Glauber dynamics of the Ising model with mixed couplings in a field on the tetragonal lattice

Every site of the tetragonal lattice (each site has 4 in-plane bonds and 2 interlayer bonds) has a spin + or −. A configuration's weight has a factor 4/5 per in-plane bond with equal spins, 5/2 per interlayer bond with equal spins and 5 per +. At rate 1 each site is redrawn given the rest. Bound the generator's least nonzero decay rate Δ, for all large periodic systems whose sides are multiples of 6 cells.

All bounds and ranges are rounded outwards (lower limits down, upper ones up). The percentage width comes from the printed bounds.

Dobrushin's bound. A one-site difference between two coupled copies heals at rate 1. It spreads to a neighbour no faster than its influence, the total variation by which it changes that neighbour's law. So Δ ≥ 1 − Σ influence. Throughout, outside neighbours are treated as independent, even if shared or adjacent, which only adds cases. A site's law, as one neighbour (the partner) changes, with one row for each value of its odds:
other neighbours | odds +:− without the partner | P(+) if the partner is +, − | influence (decimals rounded up)
in-plane bond (largest only):
in-plane +++, interlayer +− | 64:25 | 256/381, 16/21 | 80/889
in-plane +++, interlayer −− | 256:625 | 1024/4149, 64/189 | 0.0919
in-plane ++−, interlayer +− | 4:1 | 16/21, 5/6 | 1/14
in-plane ++−, interlayer −− | 16:25 | 64/189, 4/9 | 20/189
in-plane +−−, interlayer +− | 25:4 | 5/6, 125/141 | 5/94
in-plane +−−, interlayer −− | 1:1 | 4/9, 5/9 | 1/9
in-plane −−−, interlayer +− | 625:64 | 125/141, 3125/3381 | 0.0378
in-plane −−−, interlayer −− | 25:16 | 5/9, 125/189 | 20/189
interlayer bond (largest only):
in-plane ++++, interlayer + | 128:25 | 64/69, 256/381 | 2240/8763
in-plane ++++, interlayer − | 512:625 | 256/381, 1024/4149 | 0.4252
in-plane +++−, interlayer + | 8:1 | 20/21, 16/21 | 4/21
in-plane +++−, interlayer − | 32:25 | 16/21, 64/189 | 80/189
in-plane ++−−, interlayer + | 25:2 | 125/129, 5/6 | 35/258
in-plane ++−−, interlayer − | 2:1 | 5/6, 4/9 | 7/18
in-plane +−−−, interlayer − | 25:8 | 125/141, 5/9 | 140/423
in-plane −−−−, interlayer − | 625:128 | 3125/3381, 125/189 | 0.2630
With the largest influences rounded up, 1 − (4·1/9 + 2·0.4252) is about −0.29, so it fails.

Pairs. Minus the generator is a sum H of projectors hₓ = 1 − (conditional average over site x), which commute unless adjacent, so H² ≥ H + Σ{h,h′} over bonds. Also {h,h′} ≥ −c(h + h′), with c the two sites' maximal correlation given the rest. The largest distinct values:
bond | their odds without each other | joint weights | c²
in-plane | 1:1, 1:1 | [[4,5], [5,4]] | 9²/(9·9·9·9) = 1/81
interlayer | 512:625, 512:625 | [[262144,128000], [128000,390625]] | 0.18072
So the largest c on each bond equals the largest influence, and this gains nothing on Dobrushin.

The coefficient of h may depend on the other sites, which h leaves alone. An exact check shows {h,h′} + ah + a′h′ ≥ 0 with these a, listed by the site's odds without its partner, for partner +, −:
interlayer bond: 128:25 → 0.414, 0.126; 512:625 → 0.56, 0.386; 625:32 → 0.403, −0.026; 15625:512 → 0.412, −0.056; 625:128 → 0.55, 0.089; 8:1 → 0.4, 0.065; 32:25 → 0.514, 0.332; 25:2 → 0.399, 0.013; 25:8 → 0.501, 0.174; 2:1 → 0.507, 0.262
in-plane bond: 16:1 → 0.023, 0.072; 64:25 → 0.059, 0.18; 256:625 → 0.037, 0.113; 25:1 → 0.016, 0.05; 16:25 → 0.048, 0.142; 625:16 → 0.011, 0.036; 25:4 → 0.042, 0.138; 15625:256 → 0.007, 0.024; 625:64 → 0.032, 0.107; 25:16 → 0.06, 0.186; 4:1 → 0.054, 0.158; 1:1 → 0.056, 0.17
Over its bonds, a site's a add up, for example, to 2·0.414 + 4·0.023 = 0.92 amid in-plane ++++, interlayer ++; 0.126 + 0.56 + 4·0.059 = 0.922 amid in-plane ++++, interlayer +−; 2·0.4 + 0.072 + 3·0.016 = 0.92 amid in-plane +++−, interlayer ++; 0.065 + 0.514 + 0.18 + 3·0.054 = 0.921 amid in-plane +++−, interlayer +−; 0.013 + 0.507 + 2·0.042 + 2·0.158 = 0.92 amid in-plane ++−−, interlayer +−; 2·0.332 + 0.113 + 3·0.048 = 0.921 amid in-plane +++−, interlayer −−; 2·0.262 + 2·0.142 + 2·0.056 = 0.92 amid in-plane ++−−, interlayer −−. The largest possible sum is 0.922, so Δ ≥ 0.078.

Clusters. A semidefinite program shares the products in H² among the bonds and the connected sets of k sites, so that each set's Σb{h,h′} + Σah is ≥ 0 for every boundary. Then Δ ≥ 1 − Σa, summed over the sets that contain a site.
k | shapes | boundary cases | Δ ≥ (each a constant) | Δ ≥ (each a depends on the neighbours) | unknowns in the latter | seconds
2 | 2 | 133 | fails (≈ −0.29) | 0.0829 | 44 | 0.08
3 | 3 | 2070 | fails (≈ −0.16) | 0.220 | 213 | 4
Without the positive products of non-neighbours, k = 3 gives 0.115.

Upper bound. Δ ≤ ⟨H²⟩/⟨H⟩ for any test function. Take Σεₓuₓ, with u = 1, −1 on +, − and ε changing sign across in-plane bonds only. With dₓ = hₓuₓ, the ratio is 1 + 2Σ_bonds Re(ε*ε′)⟨dd′⟩/Σ_sites |ε|²⟨d²⟩. Each average lies between its extremes over all boundary conditions of a surrounding patch:
patch | ⟨d²⟩ | ⟨dd′⟩ in-plane | ⟨dd′⟩ interlayer | Δ ≤
12 sites (0.03 s) | 0.125 to 0.647 | 0.0017 to 0.0372 | −0.198 to −0.02 | 0.928
14 sites (0.04 s) | 0.139 to 0.645 | 0.0021 to 0.037 | −0.198 to −0.02 | 0.925
20 sites (0.9 s) | 0.209 to 0.641 | 0.0035 to 0.0366 | −0.195 to −0.026 | 0.898
Per cell, the last is 1 + (−4·0.0035 − 2·0.026)/(0.641). So 0.220 ≤ Δ ≤ 0.898, a width of 76% of the upper bound.